Completing the square for H₇⁶⁺ as a piece of the face-centred cubic lattice

Nuclei 1–7, each of charge 1, are fixed at (0,0,0), (0,1,1), (1,0,1), (1,1,0), (1,1,2), (1,2,1) and (2,1,1), in units of 1.5/√2. An electron in ℝ³, at distances r₁, …, r₇ from them, has H = −½Δ − 1/r₁ − … − 1/r₇ in atomic units. We bound its ground energy E from below by an inequality that holds point by point.

Bounds are rounded outwards (lower ones down, upper ones up). Gaps, and the percentages of them closed, come from the printed numbers.

For any real vector field F, ‖∇ψ + Fψ‖² ≥ 0 shows that E is at least the infimum of W = V + ½div F − ½|F|², V being H's potential. With unit vectors uᵢ pointing away from the nuclei, div uᵢ = 2/rᵢ. So F = u₁ + u₂ + u₃ + u₄ + u₅ + u₆ + u₇ cancels V exactly, but reaches |F| = 7 far away and proves only E ≥ −24.5.

The point group C₃v makes the sites within {2–4} and {5–7} equivalent. The distances are
site | to 1 | to 2 | to 3 | to 4 | to 5 | to 6 | to 7
1 | 0 | 1.5 | 1.5 | 1.5 | 2.60 | 2.60 | 2.60
2 | 1.5 | 0 | 1.5 | 1.5 | 1.5 | 1.5 | 2.12
5 | 2.60 | 1.5 | 1.5 | 2.12 | 0 | 1.5 | 1.5

Keep those cusps but let F = Σ fᵢuᵢ weaken with tᵢ = rᵢ/(rᵢ + 1.5). Then V + ½div F = Σ [(fᵢ − Zᵢ)/rᵢ + ½uᵢ·∇fᵢ], Zᵢ being the charges. Tuning the coefficients, and then searching among round ones nearby, gives
f₁ = 1 − 1.9t₁ − 2.1t₁² − 0.3t₁(t₂+t₃+t₄) + 0.4t₁(t₅+t₆+t₇),
f₂ = 1 − 2.3t₂ − 2.4t₂² + 1.2t₂t₁ + 1.4t₂(t₃+t₄) + 1.4t₂(t₅+t₆) − 0.3t₂t₇,
f₅ = 1 − 1.5t₅ − 3.3t₅² + 0.5t₅t₁ + 0.5t₅(t₂+t₃) − 0.4t₅t₄ + 0.9t₅(t₆+t₇),
and the others by symmetry. Far away every t is 1, so Σ fᵢ = (−2.7) + 3×2.8 + 3×(−0.9) = 3 and W = −4.5. At some nearer points, in floating point, with W from the two rounded columns before it:
point | all tᵢ | all fᵢ | V + ½div F | ½F² | W
centroid | 0.51 0.38 0.38 0.38 0.45 0.45 0.45 | −0.42 0.84 0.84 0.84 0.24 0.24 0.24 | −5.021 | 0.0002 | −5.021
midway 1–2 | 0.33 0.33 0.46 0.46 0.57 0.57 0.60 | 0.24 1.00 0.80 0.80 −0.11 −0.11 −0.17 | −4.186 | 0.673 | −4.859
midway 2–3 | 0.46 0.33 0.33 0.46 0.46 0.53 0.53 | −0.21 0.93 0.93 0.73 0.21 0.02 0.02 | −4.629 | 0.279 | −4.908
midway 2–5 | 0.57 0.33 0.46 0.53 0.33 0.46 0.53 | −0.69 0.98 0.79 0.75 0.59 0.20 0.01 | −4.273 | 0.512 | −4.785
midway 5–6 | 0.62 0.46 0.53 0.53 0.33 0.33 0.46 | −1.00 0.82 0.78 0.78 0.57 0.57 0.18 | −4.236 | 0.570 | −4.806
At a nucleus W stays finite, but can depend on the direction of approach: −4.93 ± 0.001 at 1, −4.22 ± 0.52 at 2 and −4.33 ± 0.39 at 5. The lowest value that a search finds is −5.024, at the distances 1.7, 0.98, 0.98, 0.97, 1.2, 1.2, 1.2 from the nuclei. Points prove nothing between them, so interval arithmetic covers space, up to symmetry, with about 60000 boxes, and proves W ≥ −5.03 in all of them and beyond. Hence E ≥ −5.03.

W is concave in the coefficients, so tuning them is a convex problem. The proved floors below come from unrounded coefficients, tuned with a penalty on their size and a margin far away to spare boxes; the last column is the optimum without those, on sample points and uncertified. If ten million boxes give no proof, the penalty is raised, and the table counts only the last try. Gaps are measured from the top of −4.8255 ≤ E ≤ −4.8234, which 14 Sturmian shells give in 2.2 s.
terms in fᵢ | coefficients | E ≥ | gap/(−E) | boxes | time | optimum
tᵢ | 3 | −6.79 | 41% | 3000 | 0.2 s | −6.73
up to tᵢ² | 6 | −6.5 | 35% | 80000 | 0.4 s | −6.46
up to tᵢ⁴ | 12 | −5.26 | 9.1% | 70000 | 0.5 s | −5.23
up to tᵢ², tᵢtⱼ | 16 | −4.97 | 3.0% | 200000 | 2.2 s | −4.95
up to tᵢ³, tᵢtⱼ | 19 | −4.907 | 1.7% | 2000000 | 12 s | −4.905
up to tᵢ⁴, tᵢtⱼ, tᵢ²tⱼ, tᵢtⱼ² | 42 | −4.849 | 0.53% | 5000000 | 30 s | −4.840

From the optimum −6.46, two more powers of tᵢ close 75% of the gap, and the products tᵢtⱼ instead close 92%. Leaving out one product and its symmetric partners lowers the optimum −4.95 to −5.00 for t₂t₅ (1.5 apart) and −4.98 for t₂t₇ (2.12 apart), but widens the fourth row's optimal gap by under a fifth for t₁t₂ (1.5 apart), t₁t₅ (2.60 apart), t₂t₃ (1.5 apart) or t₅t₆ (1.5 apart).